Beyond T2 with three-electron density matrices: phosphinoborane (H₂BPH₂), (6e, 6o)

The model geometry is Cs, with these bond lengths in Å: B–P 1.86; B–H1, B–H2 1.20; P–H3, P–H4 1.41. Angles: H1–B–P 119°, H3–P–B 105°. Dihedrals: H1–B–P–H3 42°, H2–B–P–H3 −148°. H is the Coulomb Hamiltonian of 6 electrons in the 6 natural orbitals of a ¹A′ CASSCF/cc-pVDZ solution, with 9 inner orbitals (7 a′, 2 a″) kept full. This finite model is defined by its integrals in double precision, and its lower bounds say nothing about the continuum.

Orbitals (Cs labels; main atomic weights):
1 (a′): σ(P–H); H3/H4 1s 42%, P 3p 32%
2 (a″): σ(P–H); H3/H4 1s 54%, P 3p 44%
3 (a′): π(B–P); P 3p 74%, P 3s 12%
4 (a′): σ*(P–H); B 2p 28%, H3/H4 1s 27%, P 3p 16%, non-valence 20%
5 (a″): σ*(P–H); P 3p 50%, H3/H4 1s 43%
6 (a′): mixed; H3/H4 1s 24%, P 3p 20%, B 2p 13%, non-valence 35%

The determinant Φ with occupations |222000⟩ lies at −367.7242 hartree. E is H's lowest singlet eigenvalue, in millihartree (mEh) from there, and −E will be called the correlation energy. How much of the gap that the two-electron conditions leave do the four three-electron conditions close, and which of them matter?

Energy bounds are rounded outwards (lower ones down, upper ones up). The gaps and percentages that follow come from the printed numbers.

⟨H⟩ is linear in the one- and two-electron density matrices (the moments), so its minimum under conditions that every state obeys is a lower bound, here certified in interval arithmetic. The minimizing moments are called the optimum. With annihilators a, occupations n = a†a and their total N, ⟨B†B⟩ ≥ 0 for any linear combination B of monomials aa (D), a†a† (Q) or a†a (G). For aaa (T1) or a†aa (T2), the three-electron terms cancel in ⟨B†B + BB†⟩ ≥ 0. The moments are spin-invariant, and obey the sum rules ⟨X(N − 6)⟩ = ⟨XS_z⟩ = 0 for X = 1 or a†a.

Full CI (95 ¹A′ functions) gives a state Ψ with the leading weights |222000⟩ 0.965, |220200⟩ 0.0080, |112110⟩ 0.0044, |202020⟩ 0.0036, |112011⟩ 0.0030, |220101⟩ 0.0029. Ψ proves E ≤ −44.4617 and is numerically exact, so a lower bound's gap to that is its own slack. With two-electron moments alone:
conditions | E ≥ | gap | gap over −E | seconds
DQG | −49.27 | 4.8083 | 11% | 0.2
DQG+T1 | −45.070 | 0.6083 | 1.4% | 0.3
DQG+T1+T2 | −44.4970 | 0.0353 | 0.079% | 1.2

T1 and T2 each ask only that a sum of two squares be positive. With three-electron moments as further unknowns, each square can be held positive alone: ⟨B†B⟩ ≥ 0 for B of type aaa (D3) and a†a†a† (Q3), which add up to T1, and a†aa (E3) and a†a†a (F3), which add up to T2. The sum rules, now also with X = a†a†aa, tie the 20 electron triples to the 15 pairs. The unknowns grow from 204 to 1,579, and the new conditions are matrices of these sizes, by spatial symmetry.
operators | a′ | a″
D3, Q3, spin 1/2 | 36 | 34
D3, Q3, spin 3/2 | 8 | 12
E3, F3, spin 1/2 | 112 | 104
E3, F3, spin 3/2 | 44 | 46

Each line below adds some of them to DQG+T1+T2. An eigenvalue is the least value of a condition's mean square over B with coefficients of norm 1, and the last column has those below −10⁻⁵ of the conditions left out, at the optimum found. That optimum is uncertified. Its three-electron moments do not enter ⟨H⟩ and need not be unique, so one violated inequality can sometimes be mended at no cost, even where the whole condition cannot.
added | E ≥ | gap over −E | share of the DQG+T1+T2 gap closed | seconds | eigenvalues
D3 and Q3 | −44.4969 | 0.079% | 0.3% | 7.8 | E3 −0.00043, F3 −0.00050
E3 | −44.4687 | 0.016% | 80% | 11 | Q3 −0.00006, F3 −0.00008
F3 | −44.4689 | 0.016% | 80% | 11 | D3 −0.00005, E3 −0.00008
E3 and F3 | −44.4627 | 0.0022% | 97% | 12 | –
all four | −44.4626 | 0.0020% | 97% | 14 | –

With D3 and Q3, the optimum violates F3, for example on orbitals 1 [σ(P–H)], 3 [π(B–P)], 4 [σ*(P–H)] and 6 [mixed]. Take B₁ = a†₄↑a†₆↑a₃↓ and B₂ = a†₁↑a†₃↑a₃↓.
rounded mean of | Ψ | optimum
B₁†B₁ = n₃↓(1−n₄↑)(1−n₆↑) = n₃↓ − n₃↓n₄↑ − n₃↓n₆↑ + n₃↓n₄↑n₆↑ | 0.973113 | 0.973103
B₂†B₂ = (1−n₁↑)(1−n₃↑)n₃↓ | 0.000264 | 0.000237
B₁†B₂ = n₃↓a†₁↑a†₃↑a₆↑a₄↑ | −0.015678 | −0.015775
In the last column the cross term's size exceeds the Cauchy–Schwarz limit √(0.973103×0.000237) = 0.015186. For B = B₁ + 53B₂, ⟨B†B⟩ = 0.973103 + 2809×0.000237 − 106×0.015775 = −0.033314, against 0.052821 in Ψ. T2 lets this pass, because the optimum's ⟨BB†⟩ is about 4.4, which makes up for it. Imposing this 2×2 block alone gains next to nothing.

The optima can be compared with Ψ. In this selection, n with no arrow counts both spins, and S is an orbital's spin.
rounded mean of | Ψ | all four | DQG+T1+T2 | DQG
n₁ | 1.983 | 1.983 | 1.983 | 1.980
n₂ | 1.975 | 1.975 | 1.975 | 1.973
n₃ | 1.970 | 1.970 | 1.970 | 1.966
n₄ | 0.034 | 0.034 | 0.034 | 0.037
n₅ | 0.021 | 0.021 | 0.021 | 0.025
n₆ | 0.016 | 0.016 | 0.016 | 0.019
a†₄↑a†₄↓a₃↓a₃↑ | −0.089 | −0.089 | −0.089 | −0.092
a†₅↑a†₅↓a₂↓a₂↑ | −0.061 | −0.061 | −0.061 | −0.070
a†₄↑a†₄↓a₂↓a₂↑ | −0.038 | −0.038 | −0.038 | −0.041
S₁·S₂ | −0.006 | −0.006 | −0.006 | −0.004
S₄·S₆ | −0.004 | −0.004 | −0.004 | −0.003

So −44.4626 ≤ E ≤ −44.4617. The three-electron conditions divide the gap by about 0.0353/0.0009 = 39, for 12 times the run time.